Example 1. Bounds on the energy as C2–C3 changes: triplet cyanocarbene, in 3-21G

Triplet cyanocarbene (C₂HN, SMILES N#C[CH], with its heavy atoms numbered from the left). Its nuclei are fixed at these points, in Å:
N 0 0 1.276
C2 0 0 0.078
C3 0 0 −1.193
H 0 0 −2.244
We keep 14 electrons in 26 localized ROHF/3-21G orbitals of the triplet, and freeze 6 core electrons. They are 6 filled, 2 half filled, 5 empty valence and 13 outer. We vary C2–C3, and find the orbitals anew at each point.

At each point H is the Hamiltonian in those orbitals, defined by its integrals rounded to doubles, and E₀ is its lowest triplet energy, in this finite basis and not the continuum. Energies are in millihartree, measured from −129.90157 hartree. Hartree–Fock means the solution that our iterations reach, which need not be the lowest. Bounds are proved, rounding errors included, and other numbers are only computed. The bounds are rounded outwards, and the windows between them come from the printed numbers. A solve can stop short of its optimum, usually by under 0.1 millihartree, so two solves of the same program can differ slightly.

A lower bound L comes from a semidefinite program that writes H − L as a sum of squares, plus terms that vanish at this electron number and spin. The P, Q and G conditions supply the squares O†O in which O is a sum of terms a_p a_q (P), of terms a†_p a†_q (Q), or of terms a†_p a_q and a constant (G). The T2′ condition supplies (C + u)†(C + u) + (C + v)(C + v)†, whose three-body parts cancel. Here C is a sum of cubic terms a†_p a_q a_r, and u and v are sums of single annihilators. The T1 condition supplies C†C + CC† with C a sum of terms a_p a_q a_r. We take the state with S_z = S, and call cubic terms doublet or quartet as they change S_z by ½ or 3/2. The quartet part of T2′ has no u or v, so it is plain T2. The dual program minimizes the energy over one- and two-electron density matrices that give the vanishing terms a zero mean and no allowed square a negative one. No real state need have these relaxed density matrices. A square's mean is a quadratic form in its coefficients, so each condition says that this form's matrix has no negative eigenvalue. To write it, we normal-order the terms with respect to Hartree–Fock, and count distinct products of spin-orbital operators as orthonormal.

In the tables of lower bounds, each row adds its own conditions to P, Q and G. T2′ there means its doublet part. Some rows restrict the index triples pqr of C, but not u and v. Occupied means filled or half filled in Hartree–Fock, and outer orbitals are the empty ones beyond the valence shells. Before the bound comes the lowest eigenvalue of the added matrix at the relaxed density matrices of P, Q and G, in thousandths. A negative eigenvalue is a violation, and any above −0.05 is shown as 0. The charge is the net charge of C3 and H, from intrinsic atomic orbitals (built on a minimal ANO-RCC basis), with each outer orbital counted on its own atom.

Upper bounds come from selected-CI trial states of up to about a million determinants. For each state we try two or more choices of orbitals and starting point, suggested by a rough solve with the whole T2′ doublet, and keep the most promising. The number in brackets after each upper bound is the state's second-order perturbation correction, which estimates how far the bound is from the truth, unless the search has missed a lower state. Where a second-order correction has too many terms to sum, we estimate it from a random sample of them. After the rough solve, each solve starts near the trial state's density matrices or from an earlier solution, so a relaxed value that hardly affects the lower bound can stay too close to the trial state's.

To gauge the correlation, we look at some of the strongest pair excitations, which move both electrons of a filled orbital i to an empty one a. Each couples to Hartree–Fock by K = (ia|ia) and lies Δ above it, so mixing in that one alone changes the energy by Δ/2 − √(Δ²/4 + K²). We also test some standard approximations, for the same H, against the bounds, and round them towards the bounds. The Hartree–Fock and coupled-cluster equations have several solutions, and we give the ones that our iterations reach. Our Hartree–Fock solution need not be the lowest, and the approximations' errors depend on it. A leading U means that the method starts from unrestricted Hartree–Fock. Such a method mixes spins, so it may describe a lower state of another spin. We seek an unrestricted Hartree–Fock solution from ten random starts, go on with the most promising, and give it wherever it converges to more than 0.1 below the restricted one. We discard a search that doesn't converge, even if it has already gone far lower.

At 1.27 Å.
Hartree–Fock gives 0.0, and unrestricted −53.8 with ⟨S²⟩ = 2.36.
Pair excitations: πx(N–C2) → πx*(N–C2–C3) has K = 118 and Δ = 1058, which give −13.0; σ(C3–H) → σ*(C3–H) has K = 157 and Δ = 1924, which give −12.7.
Approximations: MP2 −283.2, CCSD −294.6, CCSD(T) −305.4, UMP2 −256.5, UCCSD −297.1, UCCSD(T) −305.1.
The trial state has the natural occupations …, 1.92, 1.92, 1.00, 1.00, 0.07, 0.07, … and the charge 0.07, and gives E₀ ≤ −305.0 (−2.0).
conditions | T2′ triples | lowest eigenvalue | E₀ ≥ | window | relaxed charge
P, Q and G alone | 0 | – | −381.3 | 76.3 | 0.06
T1 | – | −15.9 | −362.9 | 57.9 | 0.06
T2′ with p occupied | 5408 | −34.0 | −340.2 | 35.2 | 0.07
T2′ with at most one outer index | 8788 | −37.0 | −319.0 | 14.0 | 0.07
T2′ in full | 17576 | −37.9 | −309.8 | 4.8 | 0.07
Too high: MP2 by at least 21.8, CCSD by at least 10.4, UMP2 by at least 48.5 and UCCSD by at least 7.9. Between the bounds or within 0.1 of them: CCSD(T) and UCCSD(T).

At 1.50 Å, where the nuclei that differ from the full geometry above are at C3 0 0 −1.422; H 0 0 −2.472.
Hartree–Fock gives 13.3, and unrestricted −22.9 with ⟨S²⟩ = 2.45.
Pair excitations: πy(N–C2) → πy*(N–C2) has K = 146 and Δ = 901, which give −23.1; σ(C2–C3) → σ*(C2–C3) has K = 159 and Δ = 2051, which give −12.3.
Approximations: MP2 −261.7, CCSD −276.7, CCSD(T) −287.5, UMP2 −232.9, UCCSD −277.8, UCCSD(T) −286.8.
The trial state has the natural occupations …, 1.91, 1.91, 1.00, 1.00, 0.08, 0.08, … and the charge 0.06, and gives E₀ ≤ −287.3 (−1.8).
conditions | T2′ triples | lowest eigenvalue | E₀ ≥ | window | relaxed charge
P, Q and G alone | 0 | – | −362.7 | 75.4 | 0.05
T1 | – | −16.7 | −344.3 | 57.0 | 0.06
T2′ with p occupied | 5408 | −40.0 | −323.8 | 36.5 | 0.06
T2′ with at most one outer index | 8788 | −41.7 | −301.0 | 13.7 | 0.06
T2′ in full | 17576 | −44.5 | −292.2 | 4.9 | 0.06
Too high: MP2 by at least 25.6, CCSD by at least 10.6, UMP2 by at least 54.4, UCCSD by at least 9.5 and UCCSD(T) by at least 0.5. Between the bounds or within 0.1 of them: CCSD(T).

At 1.80 Å, where the nuclei that differ from the full geometry above are at C3 0 0 −1.722; H 0 0 −2.772.
Hartree–Fock gives 85.8, and unrestricted 53.3 with ⟨S²⟩ = 2.60.
Pair excitations: πy(N–C2) → πy*(N–C2) has K = 157 and Δ = 819, which give −29.1; σ(C2–C3) → σ*(C2–C3) has K = 162 and Δ = 1298, which give −19.9.
Approximations: MP2 −195.4, CCSD −213.2, CCSD(T) −225.0, UMP2 −159.9, UCCSD −212.8, UCCSD(T) −223.2.
The trial state has the natural occupations …, 1.91, 1.91, 1.00, 1.00, 0.09, 0.08, … and the charge 0.05, and gives E₀ ≤ −224.9 (−1.9).
conditions | T2′ triples | lowest eigenvalue | E₀ ≥ | window | relaxed charge
P, Q and G alone | 0 | – | −300.2 | 75.3 | 0.04
T1 | – | −21.6 | −281.3 | 56.4 | 0.04
T2′ with p occupied | 5408 | −51.8 | −265.6 | 40.7 | 0.04
T2′ with at most one outer index | 8788 | −56.1 | −238.6 | 13.7 | 0.05
T2′ in full | 17576 | −58.7 | −230.1 | 5.2 | 0.05
Too high: MP2 by at least 29.5, CCSD by at least 11.7, UMP2 by at least 65.0, UCCSD by at least 12.1 and UCCSD(T) by at least 1.7. Between the bounds or within 0.1 of them: CCSD(T).

At 2.15 Å, where the nuclei that differ from the full geometry above are at C3 0 0 −2.072; H 0 0 −3.123.
Hartree–Fock gives 178.2, and unrestricted 113.9 with ⟨S²⟩ = 3.12.
Pair excitations: πy(N–C2) → πy*(N–C2) has K = 161 and Δ = 786, which give −31.7; σ(C2–C3) → σ*(C2–C3) has K = 162 and Δ = 862, which give −29.4.
Approximations: MP2 −116.1, CCSD −144.3, CCSD(T) −159.0, UMP2 −79.0, UCCSD −142.9, UCCSD(T) −153.9.
The trial state has the natural occupations …, 1.91, 1.80, 1.00, 1.00, 0.22, 0.09, … and the charge 0.04, and gives E₀ ≤ −159.2 (−2.0).
conditions | T2′ triples | lowest eigenvalue | E₀ ≥ | window | relaxed charge
P, Q and G alone | 0 | – | −241.8 | 82.6 | 0.04
T1 | – | −31.4 | −219.7 | 60.5 | 0.04
T2′ with p occupied | 5408 | −68.8 | −210.4 | 51.2 | 0.04
T2′ with at most one outer index | 8788 | −82.6 | −174.4 | 15.2 | 0.04
T2′ in full | 17576 | −85.4 | −165.7 | 6.5 | 0.03
Too high: MP2 by at least 43.1, CCSD by at least 14.9, CCSD(T) by at least 0.2, UMP2 by at least 80.2, UCCSD by at least 16.3 and UCCSD(T) by at least 5.3.

At 2.60 Å, where the nuclei that differ from the full geometry above are at C3 0 0 −2.522; H 0 0 −3.572.
Hartree–Fock gives 275.9, and unrestricted 139.0 with ⟨S²⟩ = 3.47.
Pair excitations: σ(C2–C3) → σ*(C2–C3) has K = 160 and Δ = 655, which give −37.0; πy(N–C2) → πy*(N–C2) has K = 162 and Δ = 776, which give −32.5.
Approximations: MP2 −40.4, CCSD −96.5, CCSD(T) −113.7, UMP2 −42.5, UCCSD −100.4, UCCSD(T) −109.0.
The trial state has the natural occupations …, 1.91, 1.49, 1.00, 1.00, 0.53, 0.09, … and the charge 0.01, and gives E₀ ≤ −114.4 (−2.6).
conditions | T2′ triples | lowest eigenvalue | E₀ ≥ | window | relaxed charge
P, Q and G alone | 0 | – | −207.8 | 93.4 | 0.08
T1 | – | −37.7 | −183.5 | 69.1 | 0.06
T2′ with p occupied | 5408 | −61.2 | −180.9 | 66.5 | 0.10
T2′ with at most one outer index | 8788 | −80.6 | −134.2 | 19.8 | 0.08
T2′ in full | 17576 | −84.3 | −124.5 | 10.1 | 0.06
Too high: MP2 by at least 74.0, CCSD by at least 17.9, CCSD(T) by at least 0.7, UMP2 by at least 71.9, UCCSD by at least 14.0 and UCCSD(T) by at least 5.4.

At 3.20 Å, where the nuclei that differ from the full geometry above are at C3 0 0 −3.122; H 0 0 −4.172.
Hartree–Fock gives 188.4, and unrestricted 160.2 with ⟨S²⟩ = 2.85.
Pair excitations: π(N–C2) → π*(N–C2) has K = 162 and Δ = 774, which give −32.5; sp(C3) → p′(C3) has K = 92 and Δ = 536, which give −15.4.
Approximations: MP2 −71.0, CCSD −90.8, CCSD(T) −101.3, UMP2 −27.3, UCCSD −91.7, UCCSD(T) −99.8.
The trial state has the natural occupations …, 1.90, 1.90, 1.03, 1.00, 0.10, 0.10, … and the charge 0.02, and gives E₀ ≤ −102.8 (−0.85).
conditions | T2′ triples | lowest eigenvalue | E₀ ≥ | window | relaxed charge
P, Q and G alone | 0 | – | −193.0 | 90.2 | 0.08
T1 | – | −37.0 | −169.0 | 66.2 | 0.04
T2′ with p occupied | 5408 | −68.0 | −162.6 | 59.8 | 0.08
T2′ with at most one outer index | 8788 | −72.4 | −122.8 | 20.0 | 0.09
T2′ in full | 17576 | −76.3 | −113.8 | 11.0 | 0.08
Too high: MP2 by at least 31.8, CCSD by at least 12.0, CCSD(T) by at least 1.5, UMP2 by at least 75.5, UCCSD by at least 11.1 and UCCSD(T) by at least 3.0.

The best bounds put the energy relative to 1.27 Å in these intervals.
point | at least | at most
1.50 Å | 12.8 | 22.5
1.80 Å | 74.9 | 84.9
2.15 Å | 139.3 | 150.6
2.60 Å | 180.5 | 195.4
3.20 Å | 191.2 | 207.0
They prove that 1.27 Å is the lowest of these points.

Example 2. Bounds on the energy as C–F minus C–N changes: F···CH₃···NO with C 1.37 Å from F and 3.65 Å from N (doublet), in the valence orbitals of 6-31G

The definitions and methods carry over from above, with every symbol now referring to this example.

The reacting complex F···CH₃···NO, with C 1.37 Å from F and 3.65 Å from N, in a straight line. Its nuclei are fixed at these points, in Å:
C 0.071 1.451 0
H2 −0.894 0.968 0
H3 0.625 1.178 −0.886
H4 0.625 1.178 0.886
F −0.116 2.808 0
N 0.57 −2.164 0
O −0.467 −2.77 0
We keep 25 electrons in 19 localized ROHF/6-31G valence orbitals of the doublet, freeze 8 core electrons and leave out everything beyond the span of the intrinsic atomic orbitals (built on a minimal ANO-RCC basis). They are 12 filled, 1 half filled and 6 empty valence. We vary C–F minus C–N, and find the orbitals anew at each point.

At each point H is the Hamiltonian in those orbitals, defined by its integrals rounded to doubles, and E₀ is its lowest doublet energy, in this finite basis and not the continuum. Energies are in millihartree, measured from −268.15506 hartree.

In the tables of lower bounds, each row adds its own conditions to P, Q and G. Occupied means filled or half filled in Hartree–Fock. Before the bound comes the lowest eigenvalue of the added matrix at the relaxed density matrices of P, Q and G (in the last row, of T1 and the T2 quartet at those of T2′), in thousandths.

Our Hartree–Fock solution need not be the lowest, and the approximations' errors depend on it.

At −2.28 Å.
Hartree–Fock gives 0.0, and unrestricted −7.3 with ⟨S²⟩ = 1.05.
Pair excitations: πz(N–O) → πz*(N–O) has K = 184 and Δ = 794, which give −40.6; σ(C–F) → σ*(C–F) has K = 185 and Δ = 2188, which give −15.5.
Approximations: MP2 −182.2, CCSD −211.5, CCSD(T) −216.5, UMP2 −151.3, UCCSD −213.5, UCCSD(T) −216.2.
The trial state has the natural occupations …, 1.97, 1.91, 1.03, 0.10, 0.03, …, and gives E₀ ≤ −218.3 (−0.01).
conditions | T2′ triples | lowest eigenvalue | E₀ ≥ | window
P, Q and G alone | 0 | – | −254.6 | 36.3
T1 | – | −14.8 | −236.5 | 18.2
T2′ with at least two indices occupied | 5239 | −18.9 | −225.1 | 6.8
T2′ in full | 6859 | −26.0 | −219.4 | 1.1
T2′, T1 and the T2 quartet | – | −0.1 | −219.4 | 1.1
Too high: MP2 by at least 36.1, CCSD by at least 6.8, CCSD(T) by at least 1.8, UMP2 by at least 67.0, UCCSD by at least 4.8 and UCCSD(T) by at least 2.1.

At −1.24 Å, where the nuclei that differ from the full geometry above are at C 0.205 0.481 0; H2 −0.791 0.064 0; H3 0.76 0.278 −0.904; H4 0.76 0.278 0.904; F 0.01 1.897 0.
Hartree–Fock gives 6.1, and unrestricted −1.5 with ⟨S²⟩ = 1.05.
Pair excitations: πz(N–O) → πz*(N–O) has K = 184 and Δ = 792, which give −40.7; σ(C–F) → σ*(C–F) has K = 183 and Δ = 1978, which give −16.8.
Approximations: MP2 −177.5, CCSD −207.4, CCSD(T) −212.5, UMP2 −146.3, UCCSD −209.5, UCCSD(T) −212.2.
The trial state has the natural occupations …, 1.97, 1.91, 1.03, 0.10, 0.03, …, and gives E₀ ≤ −214.3 (−0.02).
conditions | T2′ triples | lowest eigenvalue | E₀ ≥ | window
P, Q and G alone | 0 | – | −253.6 | 39.3
T1 | – | −16.5 | −234.8 | 20.5
T2′ with at least two indices occupied | 5239 | −24.2 | −221.9 | 7.6
T2′ in full | 6859 | −30.4 | −215.5 | 1.2
T2′, T1 and the T2 quartet | – | −0.1 | −215.5 | 1.2
Too high: MP2 by at least 36.8, CCSD by at least 6.9, CCSD(T) by at least 1.8, UMP2 by at least 68.0, UCCSD by at least 4.8 and UCCSD(T) by at least 2.1.

At −0.60 Å, where the nuclei that differ from the full geometry above are at C 0.275 −0.024 0; H2 −0.765 −0.315 0; H3 0.825 −0.096 −0.927; H4 0.825 −0.096 0.927; F 0.061 1.521 0.
Hartree–Fock gives 46.5, and unrestricted 38.2 with ⟨S²⟩ = 1.06.
Pair excitations: πz(N–O) → πz*(N–O) has K = 185 and Δ = 786, which give −41.4; σ(C–F) → σ*(C–F) has K = 173 and Δ = 1651, which give −17.9.
Approximations: MP2 −140.9, CCSD −171.6, CCSD(T) −176.9, UMP2 −109.1, UCCSD −173.7, UCCSD(T) −176.7.
The trial state has the natural occupations …, 1.96, 1.91, 1.03, 0.10, 0.05, …, and gives E₀ ≤ −178.8 (−0.05).
conditions | T2′ triples | lowest eigenvalue | E₀ ≥ | window
P, Q and G alone | 0 | – | −224.9 | 46.1
T1 | – | −18.5 | −204.8 | 26.0
T2′ with at least two indices occupied | 5239 | −31.4 | −189.2 | 10.4
T2′ in full | 6859 | −38.9 | −180.4 | 1.6
T2′, T1 and the T2 quartet | – | −0.1 | −180.4 | 1.6
Too high: MP2 by at least 37.9, CCSD by at least 7.2, CCSD(T) by at least 1.9, UMP2 by at least 69.7, UCCSD by at least 5.1 and UCCSD(T) by at least 2.1.

At −0.14 Å, where the nuclei that differ from the full geometry above are at C 0.313 −0.302 0; H2 −0.757 −0.449 0; H3 0.847 −0.228 −0.935; H4 0.847 −0.228 0.935; F 0.075 1.422 0.
Hartree–Fock gives 106.3, and unrestricted 95.2 with ⟨S²⟩ = 1.11.
Pair excitations: πz(N–O) → πz*(N–O) has K = 187 and Δ = 778, which give −42.6; σ(N–O) → σ*(N–O) has K = 204 and Δ = 2888, which give −14.3.
Approximations: MP2 −88.5, CCSD −118.0, CCSD(T) −124.2, UMP2 −53.6, UCCSD −120.4, UCCSD(T) −124.0.
The trial state has the natural occupations …, 1.94, 1.91, 1.03, 0.11, 0.06, …, and gives E₀ ≤ −126.4 (−0.08).
conditions | T2′ triples | lowest eigenvalue | E₀ ≥ | window
P, Q and G alone | 0 | – | −182.3 | 55.9
T1 | – | −18.0 | −160.2 | 33.8
T2′ with at least two indices occupied | 5239 | −38.5 | −141.6 | 15.2
T2′ in full | 6859 | −48.9 | −128.7 | 2.3
T2′, T1 and the T2 quartet | – | −0.4 | −128.7 | 2.3
Too high: MP2 by at least 37.9, CCSD by at least 8.4, CCSD(T) by at least 2.2, UMP2 by at least 72.8, UCCSD by at least 6.0 and UCCSD(T) by at least 2.4.

At 0.32 Å, where the nuclei that differ from the full geometry above are at C 0.338 −0.48 0; H2 −0.742 −0.481 0; H3 0.848 −0.261 −0.927; H4 0.848 −0.261 0.927; F 0.062 1.521 0.
Hartree–Fock gives 157.6, and unrestricted 133.0 with ⟨S²⟩ = 1.18.
Pair excitations: πz(N–O) → πz*(N–O) has K = 188 and Δ = 776, which give −43.1; σ(N–O) → σ*(N–O) has K = 205 and Δ = 2880, which give −14.5.
Approximations: MP2 −48.9, CCSD −78.2, CCSD(T) −86.1, UMP2 −14.7, UCCSD −82.3, UCCSD(T) −86.5.
The trial state has the natural occupations …, 1.93, 1.91, 1.02, 0.11, 0.08, …, and gives E₀ ≤ −89.0 (−0.14).
conditions | T2′ triples | lowest eigenvalue | E₀ ≥ | window
P, Q and G alone | 0 | – | −153.4 | 64.4
T1 | – | −16.9 | −128.7 | 39.7
T2′ with at least two indices occupied | 5239 | −41.6 | −108.4 | 19.4
T2′ in full | 6859 | −53.2 | −92.0 | 3.0
T2′, T1 and the T2 quartet | – | −0.6 | −92.0 | 3.0
Too high: MP2 by at least 40.1, CCSD by at least 10.8, CCSD(T) by at least 2.9, UMP2 by at least 74.3, UCCSD by at least 6.7 and UCCSD(T) by at least 2.5.

At 0.96 Å, where the nuclei that differ from the full geometry above are at C 0.356 −0.609 0; H2 −0.716 −0.478 0; H3 0.835 −0.264 −0.904; H4 0.835 −0.264 0.904; F 0.01 1.898 0.
Hartree–Fock gives 64.2, and unrestricted 61.8 with ⟨S²⟩ = 0.97.
Pair excitations: πz(N–O) → πz*(N–O) has K = 189 and Δ = 766, which give −44.1; σ(C–N) → σ*(C–N) has K = 171 and Δ = 1608, which give −18.0.
Approximations: MP2 −99.4, CCSD −133.8, CCSD(T) −136.9, UMP2 −80.5, UCCSD −134.1, UCCSD(T) −136.7.
The trial state has the natural occupations …, 1.96, 1.91, 1.00, 0.10, 0.05, …, and gives E₀ ≤ −138.0 (−0.04).
conditions | T2′ triples | lowest eigenvalue | E₀ ≥ | window
P, Q and G alone | 0 | – | −190.3 | 52.3
T1 | – | −13.0 | −167.0 | 29.0
T2′ with at least two indices occupied | 5239 | −31.7 | −151.9 | 13.9
T2′ in full | 6859 | −37.9 | −139.7 | 1.7
T2′, T1 and the T2 quartet | – | −0.1 | −139.7 | 1.7
Too high: MP2 by at least 38.6, CCSD by at least 4.2, CCSD(T) by at least 1.1, UMP2 by at least 57.5, UCCSD by at least 3.9 and UCCSD(T) by at least 1.3.

At 2.00 Å, where the nuclei that differ from the full geometry above are at C 0.167 0.764 0; F −0.313 4.241 0; N 0.373 −0.732 0; O −0.664 −1.337 0.
Hartree–Fock gives 56.3, and unrestricted 54.0 with ⟨S²⟩ = 0.96.
Pair excitations: πz(N–O) → πz*(N–O) has K = 188 and Δ = 770, which give −43.4; σ(C–N) → σ*(C–N) has K = 172 and Δ = 1767, which give −16.6.
Approximations: MP2 −104.5, CCSD −138.2, CCSD(T) −141.1, UMP2 −85.9, UCCSD −138.5, UCCSD(T) −140.9.
The trial state has the natural occupations …, 1.96, 1.91, 1.00, 0.11, 0.04, …, and gives E₀ ≤ −142.1 (−0.03).
conditions | T2′ triples | lowest eigenvalue | E₀ ≥ | window
P, Q and G alone | 0 | – | −193.8 | 51.7
T1 | – | −12.7 | −170.1 | 28.0
T2′ with at least two indices occupied | 5239 | −29.4 | −155.5 | 13.4
T2′ in full | 6859 | −35.4 | −143.8 | 1.7
T2′, T1 and the T2 quartet | – | 0 | −143.8 | 1.7
Too high: MP2 by at least 37.6, CCSD by at least 3.9, CCSD(T) by at least 1.0, UMP2 by at least 56.2, UCCSD by at least 3.6 and UCCSD(T) by at least 1.2.

The best bounds put the energy relative to −2.28 Å in these intervals.
point | at least | at most
−1.24 Å | 2.8 | 5.1
−0.60 Å | 37.9 | 40.6
−0.14 Å | 89.6 | 93.0
0.32 Å | 126.3 | 130.4
0.96 Å | 78.6 | 81.4
2.00 Å | 74.5 | 77.3
They prove that −2.28 Å is the lowest of these points. They also prove a barrier along this path, since 0.32 Å lies above a point on each side of it. Another path may be lower.